Beyond T2 with three-electron density matrices: HBSH⁻, (8e, 7o)

The model geometry is planar Cs, with these bond lengths in Å: B–S 1.86; B–H1 1.26; S–H2 1.37. Angles: H1–B–S 94°, H2–S–B 104°. Dihedral: H1–B–S–H2 180°. H is the Coulomb Hamiltonian of 8 electrons in the 7 natural orbitals of a ¹A′ CASSCF/def2-SVP solution, with 8 inner orbitals (7 a′, 1 a″) kept full. This finite model is defined by its integrals in double precision, and its lower bounds say nothing about the continuum.

Orbitals (Cs labels; main atomic weights):
1 (a″): S 3pπ
2 (a′): σ(B–S); S 3p 53%, B 2s 18%
3 (a′): σ(B–H1); H1 1s 42%, B 2p 38%
4 (a′): on B; B 2s 49%, B 2p 45%
5 (a″): B 2pπ
6 (a′): σ*(B–S, B–H1); B 2p 53%, S 3p 16%, non-valence 11%
7 (a′): σ*(B–S, B–H1); H1 1s 28%, B 2p 28%, B 2s 23%

The determinant Φ with occupations |2222000⟩ lies at −423.1530 hartree. E is H's lowest singlet eigenvalue, in millihartree (mEh) from there, and −E will be called the correlation energy. How much of the gap that the two-electron conditions leave do the four three-electron conditions close, and which of them matter?

Energy bounds are rounded outwards (lower ones down, upper ones up). The gaps and percentages that follow come from the printed numbers.

⟨H⟩ is linear in the one- and two-electron density matrices (the moments), so its minimum under conditions that every state obeys is a lower bound, here certified in interval arithmetic. The minimizing moments are called the optimum. With annihilators a, occupations n = a†a and their total N, ⟨B†B⟩ ≥ 0 for any linear combination B of monomials aa (D), a†a† (Q) or a†a (G). For aaa (T1) or a†aa (T2), the three-electron terms cancel in ⟨B†B + BB†⟩ ≥ 0. The moments are spin-invariant, and obey the sum rules ⟨X(N − 8)⟩ = ⟨XS_z⟩ = 0 for X = 1 or a†a.

Full CI (260 ¹A′ functions) gives a state Ψ with the leading weights |2222000⟩ 0.942, |2220200⟩ 0.034, |2112011⟩ 0.0037, |2202020⟩ 0.0025, |2202002⟩ 0.0023, |2022002⟩ 0.0021. Ψ proves E ≤ −47.1139 and is numerically exact, so a lower bound's gap to that is its own slack. With two-electron moments alone:
conditions | E ≥ | gap | gap over −E | seconds
DQG | −51.70 | 4.5861 | 9.7% | 0.3
DQG+T1 | −48.438 | 1.3241 | 2.8% | 0.7
DQG+T1+T2 | −47.1961 | 0.0822 | 0.17% | 3.7

T1 and T2 each ask only that a sum of two squares be positive. With three-electron moments as further unknowns, each square can be held positive alone: ⟨B†B⟩ ≥ 0 for B of type aaa (D3) and a†a†a† (Q3), which add up to T1, and a†aa (E3) and a†a†a (F3), which add up to T2. The sum rules, now also with X = a†a†aa, tie the 56 electron triples to the 28 pairs. The unknowns grow from 365 to 3,903, and the new conditions are matrices of these sizes, by spatial symmetry.
operators | a′ | a″
D3, Q3, spin 1/2 | 60 | 52
D3, Q3, spin 3/2 | 15 | 20
E3, F3, spin 1/2 | 185 | 158
E3, F3, spin 3/2 | 75 | 72

Each line below adds some of them to DQG+T1+T2. An eigenvalue is the least value of a condition's mean square over B with coefficients of norm 1, and the last column has those below −10⁻⁵ of the conditions left out, at the optimum found. That optimum is uncertified. Its three-electron moments do not enter ⟨H⟩ and need not be unique, so one violated inequality can sometimes be mended at no cost, even where the whole condition cannot.
added | E ≥ | gap over −E | share of the DQG+T1+T2 gap closed | seconds | eigenvalues
D3 and Q3 | −47.1947 | 0.17% | 1.7% | 72 | E3 −0.00076, F3 −0.0010
E3 | −47.1549 | 0.087% | 50% | 72 | Q3 −0.00040, F3 −0.00070
F3 | −47.1262 | 0.026% | 85% | 76 | D3 −0.00013, E3 −0.00022
E3 and F3 | −47.1176 | 0.0079% | 95% | 77 | –
all four | −47.1173 | 0.0072% | 96% | 88 | –

With D3 and Q3, the optimum violates F3, for example on orbitals 3 [σ(B–H1)] and 4 [on B]. For B = a†₃↑a†₄↑a₄↓, B†B = (1−n₃↑)(1−n₄↑)n₄↓ = n₄↓ − n₃↑n₄↓ − n₄↑n₄↓ + n₃↑n₄↑n₄↓ has the mean 0.00002 in Ψ, but −0.00004 in that optimum. T2 lets this pass, because the optimum's ⟨BB†⟩ is about 0.00082, which makes up for it. Imposing this inequality alone gains next to nothing.

With E3, the optimum violates F3, for example on orbitals 1 [S 3pπ], 2 [σ(B–S)], 5 [B 2pπ] and 7 [σ*(B–S, B–H1)]. Take B₁ = a†₁↑a†₂↑a₁↓ and B₂ = a†₁↑a†₅↑a₇↓.
rounded mean of | Ψ | optimum
B₁†B₁ = (1−n₁↑)n₁↓(1−n₂↑) = n₁↓ − n₁↑n₁↓ − n₁↓n₂↑ + n₁↑n₁↓n₂↑ | 0.000705 | 0.000673
B₂†B₂ = (1−n₁↑)(1−n₅↑)n₇↓ | 0.000125 | 0.000111
B₁†B₂ = (1−n₁↑)a†₁↓a†₅↑a₇↓a₂↑ | −0.000283 | −0.000289
In the last column the cross term's size exceeds the Cauchy–Schwarz limit √(0.000673×0.000111) = 0.000273. For B = B₁ + 2B₂, ⟨B†B⟩ = 0.000673 + 4×0.000111 − 4×0.000289 = −0.000039, against 0.000073 in Ψ. T2 lets this pass, because the optimum's ⟨BB†⟩ is about 0.14, which makes up for it. Imposing this 2×2 block alone gains next to nothing.

The optima can be compared with Ψ. In this selection, n with no arrow counts both spins, and S is an orbital's spin.
rounded mean of | Ψ | all four | DQG+T1+T2 | DQG
n₁ | 1.992 | 1.992 | 1.991 | 1.989
n₂ | 1.983 | 1.983 | 1.982 | 1.980
n₃ | 1.979 | 1.979 | 1.979 | 1.976
n₄ | 1.928 | 1.928 | 1.927 | 1.919
n₅ | 0.077 | 0.077 | 0.078 | 0.088
n₆ | 0.021 | 0.021 | 0.022 | 0.025
n₇ | 0.020 | 0.020 | 0.020 | 0.023
a†₅↑a†₅↓a₄↓a₄↑ | −0.181 | −0.181 | −0.181 | −0.184
a†₆↑a†₆↓a₃↓a₃↑ | −0.051 | −0.051 | −0.051 | −0.056
a†₇↑a†₇↓a₃↓a₃↑ | −0.049 | −0.049 | −0.049 | −0.050
S₆·S₇ | −0.005 | −0.005 | −0.005 | −0.004
S₁·S₅ | −0.004 | −0.004 | −0.004 | −0.005

So −47.1173 ≤ E ≤ −47.1139. The three-electron conditions divide the gap by about 0.0822/0.0034 = 24, for 24 times the run time.